A sum of squares for a Heisenberg magnet on a graph of nine sites and eleven bonds

Site i has spin sᵢ and spin vector Sᵢ (ħ = 1). Enclose the lowest eigenvalue E₀ of
  (a) H = 3S₁·S₂ + 3S₁·S₃ + 2S₂·S₄ + 3S₃·S₄ + S₃·S₅ + 2S₄·S₆ + 3S₄·S₇ + S₅·S₇ + 3S₅·S₈ + 3S₆·S₉ + 3S₇·S₉, with all spins 1/2
  (b) H = −S₁·S₂ − S₁·S₃ + 2S₂·S₄ − S₃·S₄ + 2S₃·S₅ + 2S₄·S₆ − S₄·S₇ + 2S₅·S₇ + 2S₅·S₈ − S₆·S₉ − S₇·S₉, with all spins 1/2

Bounds are rounded outwards (lower ones down, upper ones up). Percentages come from the rounded numbers as printed.

(a) The aim is to write the energy as a constant plus squares A†A, whose means cannot be negative. Write [i j] for 4Sᵢ·Sⱼ. For spins ½, [i j]² = 3 − 2[i j] and [i j][j k] + [j k][i j] = 2[i k]. H is unchanged by the site permutation (1 9)(2 6)(3 7). Average the ground state over the group that this generates, and write ≃ between operators that then have equal means. Let K = 4H ≃ 6[1 2] + 6[1 3] + 4[2 4] + 6[3 4] + 2[3 5] + 3[5 8], and take
  A₁ = 4 + [1 2] + [1 3]
    A₁² = 22 + 6[1 2] + 6[1 3] + 2[2 3]
  A₂ = 9 + [2 4] + 2[3 4] + [4 6] + [4 7]
    A₂² = 102 + 16[2 4] + 28[3 4] + 16[4 6] + 16[4 7] + 4[2 3] + 2[2 6] + 2[2 7] + 4[3 6] + 4[3 7] + 2[6 7] ≃ 102 + 32[2 4] + 44[3 4] + 6[2 3] + 2[2 6] + 6[2 7] + 4[3 7]
  A₃ = 9 + [3 5] + [5 7] + 3[5 8]
    A₃² = 114 + 16[3 5] + 16[5 7] + 36[5 8] + 2[3 7] + 6[3 8] + 6[7 8] ≃ 114 + 32[3 5] + 36[5 8] + 2[3 7] + 12[3 8]
  A₄ = 4 − [3 8] + [5 8]
    A₄² = 22 − 10[3 8] + 6[5 8] − 2[3 5]
Let W = 72A₁² + 9A₂² + 5A₃² + 6A₄², and compare it with the energy term by term:
operator | coefficient in W | in 72K
[1 2] | 72·6 = 432 | 432
[1 3] | 72·6 = 432 | 432
[2 4] | 9·32 = 288 | 288
[3 4] | 9·44 = 396 | 432
[3 5] | 5·32 + 6·(−2) = 148 | 144
[5 8] | 5·36 + 6·6 = 216 | 216
[2 3] | 72·2 + 9·6 = 198 | 0
[2 6] | 9·2 = 18 | 0
[2 7] | 9·6 = 54 | 0
[3 7] | 9·4 + 5·2 = 46 | 0
[3 8] | 5·12 + 6·(−10) = 0 | 0
1 | 72·22 + 9·102 + 5·114 + 6·22 = 3204 | 0
So 72K ≃ W − 3204 + 36[3 4] − 4[3 5] − 198[2 3] − 18[2 6] − 54[2 7] − 46[3 7]. As ⟨W⟩ ≥ 0 and each bracket is −3 or 1, 4E₀ ≥ (−3204 − 108 − 4 − 198 − 18 − 54 − 46)/72 = −454/9 ≥ −50.4445.

For an upper bound, take 4a − 4b − 3c + 3d, where a = (1,2)(3,4)(5,8)(6,9), b = (1,3)(4,7)(5,8)(6,9), c = (1,2)(4,6)(5,8)(7,9), d = (1,3)(2,4)(5,8)(7,9) are products of singlets (↑↓ − ↓↑)/√2, with the free spin up. Between two of them, Sᵢ·Sⱼ is −3/4 or 3/4 times the overlap if their bonds link i to j in an odd or even number of steps, and otherwise 0. So
  ⟨a|H|a⟩ = (3/4)(−3 − 3 − 3 − 3) = −9
  ⟨a|b⟩ = −1/4, ⟨a|H|b⟩ = (−3/16)(−3 − 3 − 2 − 3 − 3 − 3 − 3) = 15/4
  ⟨a|c⟩ = −1/4, ⟨a|H|c⟩ = (−3/16)(−3 − 3 − 2 − 3 − 3 − 3 − 3) = 15/4
  ⟨a|d⟩ = 1/4, ⟨a|H|d⟩ = (3/16)(−3 − 3 − 2 − 3 − 3 − 3 − 3) = −15/4
  ⟨b|H|b⟩ = (3/4)(−3 − 3 − 3 − 3) = −9
  ⟨b|c⟩ = 1/4, ⟨b|H|c⟩ = (3/16)(−3 − 3 − 2 − 3 − 3 − 3 − 3) = −15/4
  ⟨b|d⟩ = −1/4, ⟨b|H|d⟩ = (−3/16)(−3 − 2 − 2 − 3 − 3 − 3 − 3) = 57/16
  ⟨c|H|c⟩ = (3/4)(−3 − 2 − 3 − 3) = −33/4
  ⟨c|d⟩ = −1/4, ⟨c|H|d⟩ = (−3/16)(−3 − 3 − 2 − 3 − 2 − 3 − 3) = 57/16
  ⟨d|H|d⟩ = (3/4)(−3 − 2 − 3 − 3) = −33/4
and ⟨H⟩ = [16·(−9) − 32·(15/4) − 24·(15/4) + 24·(−15/4) + 16·(−9) + 24·(−15/4) − 24·(57/16) + 9·(−33/4) − 18·(57/16) + 9·(−33/4)]/[16 − 32·(−1/4) − 24·(−1/4) + 24·(1/4) + 16 + 24·(1/4) − 24·(−1/4) + 9 − 18·(−1/4) + 9] = −7809/692 ≤ −11.2846.

Hence −12.6112 ≤ E₀ ≤ −11.2846, a gap of 12% of the trial energy's depth below the spectrum's mean (at 0). Numerically (uncertified) E₀ ≈ −11.8428, so the lower bound has 58% of the slack.

(b) Average as before. Let K = 4H ≃ −2[1 2] − 2[1 3] + 4[2 4] − 2[3 4] + 4[3 5] + 2[5 8], and take
  A₁ = 8 + 2[2 4] − [3 4] + 2[4 6]
    A₁² = 91 + 24[2 4] − 18[3 4] + 24[4 6] − 4[2 3] + 8[2 6] − 4[3 6] ≃ 91 + 48[2 4] − 18[3 4] − 4[2 3] + 8[2 6] − 4[2 7]
  A₂ = 3[2 6] + 2[6 7]
    A₂² = 39 − 18[2 6] + 12[2 7] − 8[6 7] ≃ 39 − 18[2 6] + 12[2 7] − 8[2 3]
  A₃ = 5 + [3 5] + [5 7] + [5 8]
    A₃² = 34 + 8[3 5] + 8[5 7] + 8[5 8] + 2[3 7] + 2[3 8] + 2[7 8] ≃ 34 + 16[3 5] + 8[5 8] + 2[3 7] + 4[3 8]
  A₄ = 3[3 7] + 3[6 7] − 2[6 9] − 2[7 9]
    A₄² = 78 − 18[3 7] + 18[3 6] − 12[3 7][6 9] − 12[3 9] − 10[6 7] − 20[7 9] − 20[6 9] ≃ 78 − 18[3 7] + 18[2 7] − 12[1 2][3 7] − 12[1 7] − 10[2 3] − 20[1 3] − 20[1 2]
  A₅ = 8 − [3 7] − 4[6 9] − 4[7 9]
    A₅² = 163 − 18[3 7] − 96[6 9] − 96[7 9] + 8[3 7][6 9] + 8[3 9] + 32[6 7] ≃ 163 − 18[3 7] − 96[1 2] − 96[1 3] + 8[1 2][3 7] + 8[1 7] + 32[2 3]
Let W = 15A₁² + 2A₂² + 45A₃² + 2A₄² + 3A₅²:
operator | in W | in 180K
[1 2] | 2·(−20) + 3·(−96) = −328 | −360
[1 3] | 2·(−20) + 3·(−96) = −328 | −360
[2 4] | 15·48 = 720 | 720
[3 4] | 15·(−18) = −270 | −360
[3 5] | 45·16 = 720 | 720
[5 8] | 45·8 = 360 | 360
[2 3] | 15·(−4) + 2·(−8) + 2·(−10) + 3·32 = 0 | 0
[2 6] | 15·8 + 2·(−18) = 84 | 0
[2 7] | 15·(−4) + 2·12 + 2·18 = 0 | 0
[3 7] | 45·2 + 2·(−18) + 3·(−18) = 0 | 0
[3 8] | 45·4 = 180 | 0
[1 2][3 7] | 2·(−12) + 3·8 = 0 | 0
[1 7] | 2·(−12) + 3·8 = 0 | 0
1 | 15·91 + 2·39 + 45·34 + 2·78 + 3·163 = 3618 | 0
So 180K ≃ W − 3618 − 32[1 2] − 32[1 3] − 90[3 4] − 84[2 6] − 180[3 8]. Thus 4E₀ ≥ (−3618 − 32 − 32 − 90 − 84 − 180)/180 = −1009/45 ≥ −22.4223.

For an upper bound, take the state with
  S₂ + S₆ (spin 1) and S₄ coupled to spin 1/2 up, with scalar product −1 and ⟨S₂ᶻ⟩ = ⟨S₆ᶻ⟩ = 1/3, ⟨S₄ᶻ⟩ = −1/6
  S₃ + S₇ + S₈ (spin 3/2) and S₅ coupled to spin 1 up, with scalar product −5/4 and ⟨S₃ᶻ⟩ = ⟨S₇ᶻ⟩ = ⟨S₈ᶻ⟩ = 5/12, ⟨S₅ᶻ⟩ = −1/4
  S₁ᶻ = S₉ᶻ = 1/2
In a group of sites at its largest spin p, Sᵢ acts as sᵢ/p times the group's spin, and an inner bond gives sᵢsⱼ. The moments follow from a rule: if spins p and q are coupled to total spin S with Sᶻ = S, the first has the mean z component [S(S+1) + p(p+1) − q(q+1)]/(2S + 2). A bond between separate factors of the state gives ⟨Sᵢᶻ⟩⟨Sⱼᶻ⟩. This gives ⟨H⟩ = −(1/2)·(1/3) − (1/2)·(5/12) + 2·(−1/2) − (5/12)·(−1/6) + 2·(−5/12) + 2·(−1/2) − (−1/6)·(5/12) + 2·(−5/12) + 2·(−5/12) − (1/3)·(1/2) − (5/12)·(1/2) = −46/9 ≤ −5.1111.

Hence −5.6056 ≤ E₀ ≤ −5.1111, a gap of 9.7% of the trial energy's depth below the spectrum's mean (at 0). Numerically E₀ ≈ −5.2377, so the lower bound has 74% of the slack.